¹⁰⁸Sn in the d5/2–g7/2–s1/2–d3/2–h11/2 shell model with a surface delta force

¹⁰⁸Sn is modelled as eight neutrons outside an inert ¹⁰⁰Sn core, in the finite basis of the orbits 1d5/2, 0g7/2, 2s1/2, 1d3/2 and 0h11/2 at ε = 0, 0.2, 2.4, 2.6 and 3 MeV. They interact only through the surface delta force −4πA δ(Ω₁₂), with all radial integrals set to 1 and A = 0.15 MeV. Bound the ground-state energy E, the lowest of 646,430 levels.

Bounds are rounded outwards (lower ones down, upper ones up). Gaps come from the printed numbers, and each set of other percentages is rounded to sum to 100%, counting any unlisted rest.

Some diagonal elements of the interaction V, in MeV:
d5/2–d5/2, J = 0, 2, 4: −0.45, −0.10, −0.04
d5/2–g7/2, J = 1…6: 0, −0.03, 0, −0.08, 0, −0.21
d5/2–s1/2, J = 2, 3: −0.18, 0
g7/2–g7/2, J = 0, 2, 4, 6: −0.60, −0.14, −0.07, −0.03
g7/2–s1/2, J = 3, 4: 0, −0.13
s1/2–s1/2, J = 0: −0.15
Between J = 0 pairs in d5/2, g7/2, s1/2, d3/2, h11/2, V ≈ [−0.45, −0.52, −0.26, −0.37, −0.64; −0.52, −0.60, −0.30, −0.42, −0.73; −0.26, −0.30, −0.15, −0.21, −0.37; −0.37, −0.42, −0.21, −0.30, −0.52; −0.64, −0.73, −0.37, −0.52, −0.90].

Average over all determinants of (d5/2)⁶ (g7/2)². Pair counts times means of the unrounded V are 15·(−0.090) for d5/2–d5/2, 12·(−0.075) for d5/2–g7/2 and 1·(−0.086) for g7/2–g7/2. With Σε = 0.4, this centroid gives E ≤ −1.93.

H is the sum over 28 pairs of V + (ε₁ + ε₂)/7, whose lowest eigenvalues are at least −1.993 (J = 0⁺), −0.851 (J = 2⁺), −0.430 (J = 4⁺) and −0.231 (J = 6⁺). So E ≥ 28·(−1.993) ≥ −55.81. By Yang's bound one pair state holds at most 8·26/(2·32) = 13/4 pairs, so filling the multiplets gives E ≥ (13/4)·(−1.993) + (65/4)·(−0.851) + (17/2)·(−0.430) ≥ −23.97.

Minimizing ⟨H⟩ over two-body density matrices that obey necessary conditions gives a lower bound. Coupled to good angular momentum, the matrix has 160 entries. D, Q and G require ⟨O†O⟩ ≥ 0 for O = aa, a†a† and a†a, and T1 and T2 require ⟨O†O + OO†⟩ ≥ 0 for a†a†a† and a†a†a, in blocks labelled by the rank and parity of O. Where a row's optimum clearly violates a block not yet imposed, one is named.
conditions | blocks, largest size | E ≥ | gap | violated eigenvalue | time
D | 17, 9 | −55.797 | 2377% | G(1⁺): −2.1 | 40 ms
DQ | 34, 9 | −55.797 | 2377% | G(1⁺): −2.1 | 90 ms
DG | 37, 14 | −4.236 | 6.0% | Q(0⁺): −0.18 | 0.2 s
DQG | 54, 14 | −4.231 | 5.8% | T2(5/2⁺): −0.090 | 0.2 s
+T1 | 81, 37 | −4.230 | 5.7% | T2(5/2⁺): −0.060 | 1 s
+T2 | 112, 118 | −4.144 | 1.8% | – | 15 s
From above, Hartree–Fock (0.5 s) gives −2.128, seniority 0 (49 states, 60 ms) gives −4.080 and diagonalization in the better parity sector (323,682 states, 27 s) gives −4.105. So −4.144 ≤ E ≤ −4.105 MeV, with the lower bound from the +T2 row, whose own certificate isn't printed. Gaps to that upper bound are shares of 2.175 MeV, the trial state's gain below the centroid.

In the trial state, the DQG certificate's squares make up its gap of 0.126 MeV (D 63%, G 33%, Q 4%). Of its 20 G blocks, these matter most. Listed, from unrounded values, are the lowest eigenvalue at the DQ optimum, the MeV lost if the block is dropped, its squares' value in the trial state, and the main transitions in its leading square.
block | eigenvalue | loss | value | transitions
(1⁺) | −2.12 | 2.7 | 0.003 | 92% h11/2→h11/2, 4% d5/2→d5/2
(3⁺) | −2.12 | 0.86 | 0.01 | 72% h11/2→h11/2, 8% d5/2→d5/2, 6% s1/2→g7/2
(5⁺) | −2.12 | 0.29 | 0.01 | 86% h11/2→h11/2, 5% g7/2→d5/2, 4% d5/2→d5/2
(3⁻) | −1.47 | 0.064 | 0.01 | 70% h11/2→d5/2, 27% h11/2→g7/2
(2⁺) | −2.06 | 0.031 | 0.01 | 31% d3/2→g7/2, 15% d3/2→s1/2, 13% s1/2→d3/2
(2⁻) | −1.43 | 0.031 | 0.004 | 96% h11/2→g7/2
(4⁺) | −2.06 | 0.019 | 0.002 | 40% d3/2→d5/2, 22% s1/2→g7/2, 21% g7/2→d5/2
(4⁻) | −1.47 | 0.011 | 0.002 | 35% h11/2→d3/2, 26% d3/2→h11/2, 20% h11/2→g7/2

The orbits' occupations (uncertified), and the number of pairs in the fullest J = 0 state, with I the total spin:
optimum | d5/2 | g7/2 | s1/2 | d3/2 | h11/2 | pairs | ⟨I²⟩
DQ | 2.12 | 2.67 | 0.39 | 0.75 | 2.07 | 28.00 | −826.5
DQG | 4.02 | 3.64 | 0.05 | 0.09 | 0.20 | 2.30 | 0.005
+T1 | 4.02 | 3.64 | 0.05 | 0.09 | 0.20 | 2.30 | 0.005
+T2 | 3.91 | 3.76 | 0.05 | 0.08 | 0.19 | 2.34 | 0.3
Hartree–Fock | 5.53 | 2.47 | 0.004 | 0.003 | 0 | 0.86 | 23.8
seniority 0 | 3.85 | 3.83 | 0.05 | 0.08 | 0.19 | 2.38 | 0
diagonalization | 3.88 | 3.80 | 0.05 | 0.08 | 0.19 | 2.36 | 0

With ⟨H⟩ ≤ −4.1 added, the last rung proves that the lowest state has, on average, 3.40 to 4.43 nucleons in d5/2, 3.26 to 4.28 in g7/2, 0.00 to 0.13 in s1/2, 0.02 to 0.18 in d3/2 and 0.10 to 0.32 in h11/2. So d5/2 holds at least 1.57 fewer than the 6 of simple filling.